One proton and five neutrons in the 0f7/2 shell with a schematic force: bounds on the lowest I = 1, T = 2 level

One proton and five neutrons occupy one j = 7/2 orbit, a finite basis of 16 states. In MeV,
H = n₀ + 3 n₁ + 2 n₂ − 3 n₃ − n₄ + 3 n₅ − n₆ − n₇,
where n_J counts the pairs of angular momentum J = 0, …, 7 (isospin 1 for even J, 0 for odd). Bound E, the lowest of the three levels with total spin I = 1 and isospin T = 2.

Bounds are rounded outwards (lower ones down, upper ones up). Gaps and percentages come from the printed numbers.

⟨H⟩ depends only on the mean n_J ≥ 0, so minimizing it under any conditions that every state obeys bounds E from below. There are 6·5/2 = 15 pairs, so E ≥ 15·(−3) = −45. Written as a sum over pairs, T² fixes Y = n₀ + n₂ + n₄ + n₆ at T(T + 1)/2 + 3·6·4/8 = 12. Likewise I² fixes X = 2 n₁ + 6 n₂ + 12 n₃ + 20 n₄ + 30 n₅ + 42 n₆ + 56 n₇ at I(I + 1) + 6·4·j(j + 1) = 2 + 378 = 380. These sum rules give −21.00, at n₃ = 3, n₄ = 80/11 and n₆ = 52/11.

The square of the rank-k multipole operator (k = 2, …, 7) can't be negative. Recoupled into pairs, it is G_k = 6 + 2 Σ R_k(J) n_J ≥ 0, with R_k(J) = −8(−1)^J{7/2 7/2 J; 7/2 7/2 k} (a 6j symbol). The isovector one (k ≥ 1) is G′_k = 18 + 2 (Σ_(J even) − 3 Σ_(J odd)) R_k(J) n_J ≥ 0. The SO(5) quasi-spin Casimir gives n₀ = [(6 − v)(16 − v)/4 + t(t + 1) − 6]/8 at seniority v and reduced isospin t. State counting allows (v, t) = (2, 0) and (4, 1), with n₀ = 1 and 1/4, so 1/4 ≤ n₀ ≤ 1.

Of these 15 inequalities the minimum violates three. Each step imposes the violated one that raises the bound most. Bounds come from the unrounded minima.
1. G₅ = 6 − (6006 n₀ + 286 n₁ − 3146 n₂ + 78 n₃ + 2678 n₄ − 2178 n₅ + 742 n₆ − 98 n₇)/3003 is −1.73 there. Imposing G₅ ≥ 0 gives E ≥ −18.79, at n₂ ≈ 0.737, n₃ = 3, n₄ ≈ 6.07 and n₆ ≈ 5.20. In its place, G₂ (which was −1.7) would give −19.72 and n₀ ≥ 1/4 would give −20.50.
2. Imposing n₀ ≥ 1/4 gives E ≥ −18.13, at n₀ = 1/4, n₂ ≈ 0.793, n₃ = 3, n₄ ≈ 5.50 and n₆ ≈ 5.46. In its place, G₂ (which was −0.54) would give −18.32.
Now all 15 hold. The linear program's multipliers give a certificate, in which no term after the first is negative in this sector. Using Σ n_J = 15,
H = −888/49 + (40/7) n₁ + (40/7) n₅ + (25/7) n₇ + (143/112) G₅ + (8/3) (n₀ − 1/4) + (143/42) (Y − 12) − (11/294) (X − 380) ≥ −888/49.
Leaving out one group at a time, the linear program falls to −19.72 without the odd-rank G_k and to −18.32 without seniority, and can spare the G′_k or the even-rank G_k.

Trial states in this sector bound E from above. One of greatest G₂, with n_J ≈ 0.78, 0.73, 2.46, 0.73, 3.46, 0.88, 5.30, 0.65, gives E ≤ −1.05. The best I = 1, T = 2 vector in 41 determinants (40 ms), with n_J ≈ 0.53, 0.52, 1.99, 1.51, 4.30, 0.35, 5.19, 0.62, gives E ≤ −7.48. The best vector's excess of 10.65 MeV over −18.13 comes from the certificate's terms (multiplier times value in the unrounded state), led by (40/7)·0.524 for n₁ (28%), (143/112)·2.10 for G₅ (25%), (25/7)·0.619 for n₇ (21%), (40/7)·0.351 for n₅ (19%) and (8/3)·0.277 for (n₀ − 1/4) (7%).

For O of the form a†a†a† (T1) or a†a†a (T2), the three-body terms of O†O + OO† ≥ 0 cancel, which leaves 37 matrix conditions on the n_J, of size ≤ 8. Step 2 violates nine, above all T2 at rank 11/2 and isospin 1/2. That one implies 32 n₀ + 42 n₁ + 79 n₂ − 21 n₃ − 26 n₄ + 96 n₅ + n₆ + 26 n₇ ≥ 0, where step 2 has −130, and this cut alone gives −14.96. With all 37, a minimum (uncertified) has n_J ≈ 0.50, 0.09, 1.75, 2.39, 4.46, 0.00, 5.29, 0.53.
conditions | E ≥ | gap | time
sum rules | −21.00 | 413% | <1 ms
linear program | −18.13 | 326% | 2 ms
+ T1 | −16.98 | 291% | 30 ms
+ T2 | −13.17 | 174% | 60 ms
Gaps to the upper bound are shares of the 3.27 MeV of binding below −4.21, the mean energy of all T = 2 states. So −13.17 ≤ E ≤ −7.48 MeV, with the lower bound from the T2 row, whose own certificate isn't printed.

Nearby spins have these numbers of levels, two lower bounds and upper bound.
I | levels | linear program | + T1, T2 | E ≤
1 | 3 | −18.13 | −13.17 | −7.48
2 | 4 | −18.28 | −13.24 | −9.24
3 | 5 | −18.50 | −13.28 | −6.45
4 | 5 | −18.68 | −13.31 | −8.29
5 | 6 | −18.88 | −13.29 | −9.28
6 | 4 | −19.11 | −13.23 | −5.95
7 | 4 | −19.28 | −13.08 | −9.19
8 | 3 | −19.24 | −12.84 | −8.62
The lowest T = 2 level lies at or below −9.28. Run on all 11 possible spins, listed or not, the linear program excludes none. Adding T1 and T2 excludes no more.